Is there a gap in a chain of 3 species with biased exchange?

Each site of an infinite chain has the states |0⟩, |1⟩, |2⟩, and H = Σhᵢ, where hᵢ acts on 2 consecutive sites as P₁ + P₂ + (1/4)P₃, with orthogonal projectors on
P₁: |02⟩ − 3|20⟩
P₂: 2|12⟩ − 3|21⟩
P₃: |11⟩
Bound Δ, the infimum of the positive spectrum over all finite defects and domain walls between zero-energy states.

All bounds are rounded outwards (lower ones down, upper ones up). The percentage after “at least” comes from the printed bounds, and is rounded down.

The moves conserve the counts N(1) and N(2). Up to period 3, the repeating patterns on which no term acts are 0, 2, 01 and 001.

Upper bounds. H maps a finite defect in such patterns only to other shapes and positions of it, and any positive level among these is at least Δ (z is the Bloch phase per step, tried at ±1). A search of hundreds of defects for low levels gave these examples:
- …000 2 000… only hops, in steps of 1. On it 10H = 10 − 3z − 3z⁻¹. At z = 1 this is 2/5.
- …0101 2 0101… and …1010 2 1010… form a closed class, which travels in steps of 2. On it 130H = [[157,−60−39z⁻¹], [−60−39z,103]]. At z = 1 the lowest level is (130 − 9√130)/130 ≤ 0.2107.
- …222 1 222… only hops, in steps of 1. On it 13H = 13 − 6z − 6z⁻¹. At z = 1 this is 1/13.

On 3 sites, h₁+h₂ splits the strings on which it acts into connected classes:
002 020 200 (and 1 more with this spectrum): [[1,−3,0], [−3,10,−3], [0,−3,9]]/10, eigenvalues 0, 7/10, 13/10
011 (and 1 more with this spectrum): 1/4
012 021 201: [[40,−60,0], [−60,103,−39], [0,−39,117]]/130, characteristic polynomial x(130x² − 260x + 121), eigenvalues 0, 0.737, 1.26
102 120 210: [[13,−39,0], [−39,157,−60], [0,−60,90]]/130, characteristic polynomial x(65x² − 130x + 47), eigenvalues 0, (65 − 3√130)/65, (65 + 3√130)/65
111: 1/2
112 121 211: [[29,−24,0], [−24,52,−24], [0,−24,49]]/52, characteristic polynomial 2704x³ − 6760x² + 4325x − 557, eigenvalues 0.172, 0.770, 1.56
122 212 221: [[4,−6,0], [−6,13,−6], [0,−6,9]]/13, eigenvalues 0, 7/13, 19/13

Lower bounds. Let εₘ be the least nonzero level of m consecutive terms with open ends. Terms more than 1 apart commute, so their products are ≥ 0, and ‖h‖ ≤ 1. Squaring the block and adding its translates, as Knabe did, then gives Δ ≥ (mεₘ − 1)/(m − 1), which no length below makes positive. Gosset and Mozgunov's weights j(m + 1 − j) on the terms give (ε₇ − 1/12) at m = 7. A semidefinite program also finds a γ for which H² − γH splits into positive m-term pieces and positive distant products, so Δ ≥ γ.
m | largest matrix | εₘ ≥ | in the class of | Gosset–Mozgunov | unknowns in the program | γ | seconds
2 | 3 | 0.1717 | 112 | none | 3 | 0.0769230 | 0.04
3 | 6 | 0.1372 | 1122 | none | – | not run | 0.02
4 | 10 | 0.1189 | 11222 | none | – | not run | 0.04
5 | 20 | 0.1081 | 112222 | none | – | not run | 0.09
6 | 35 | 0.1011 | 1122222 | none | – | not run | 0.1
7 | 70 | 0.0963 | 11222222 | 0.0129 | – | not run | 0.4

A short certificate, checked exactly, is M = {h₁,h₂} + ΣᵢΣ_P aᵢ(P) g(P) Pᵢ ≥ 0, where h = Σg(P) P:
projector | g | a₁, a₂ | g − Σa
P₁ | 1 | 1/4, 35/52 | 1/13
P₂ | 1 | 6/13, 6/13 | 1/13
P₃ | 1/4 | 1/6, 1/156 | 1/13
The anticommutators have total weight 1 at distance 1, as in H², and farther terms commute and have products ≥ 0. So the translates of M add up to at most H² − (1/13)H, and Δ ≥ 1/13. On each class of connected states on which a term acts, M is
002 020 200 (and 1 more with this spectrum): [[175,−603,234], [−603,2108,−897], [234,−897,585]]/2600, eigenvalues 0, 0.0689, 1.03
011: 1/624
012 021 201: [[960,−1752,936], [−1752,3265,−1911], [936,−1911,1521]]/6760, characteristic polynomial x(16900x² − 14365x + 726), eigenvalues 0, 0.0540, 0.796
102 120 210: [[455,−1989,936], [−1989,8799,−4248], [936,−4248,2160]]/6760, eigenvalues 0, 0.0146, 1.67
110: 1/24
111: 35/208
112 121 211: [[2738,−3816,1728], [−3816,7200,−5256], [1728,−5256,5413]]/8112, eigenvalues 0.000284, 0.264, 1.63
122 212 221: [[24,−60,36], [−60,150,−90], [36,−90,54]]/169, eigenvalues 0 (×2), 228/169

The certificate meets the last defect's level, so Δ = 1/13 exactly. The level ε₇ exceeds Δ by at least 25%.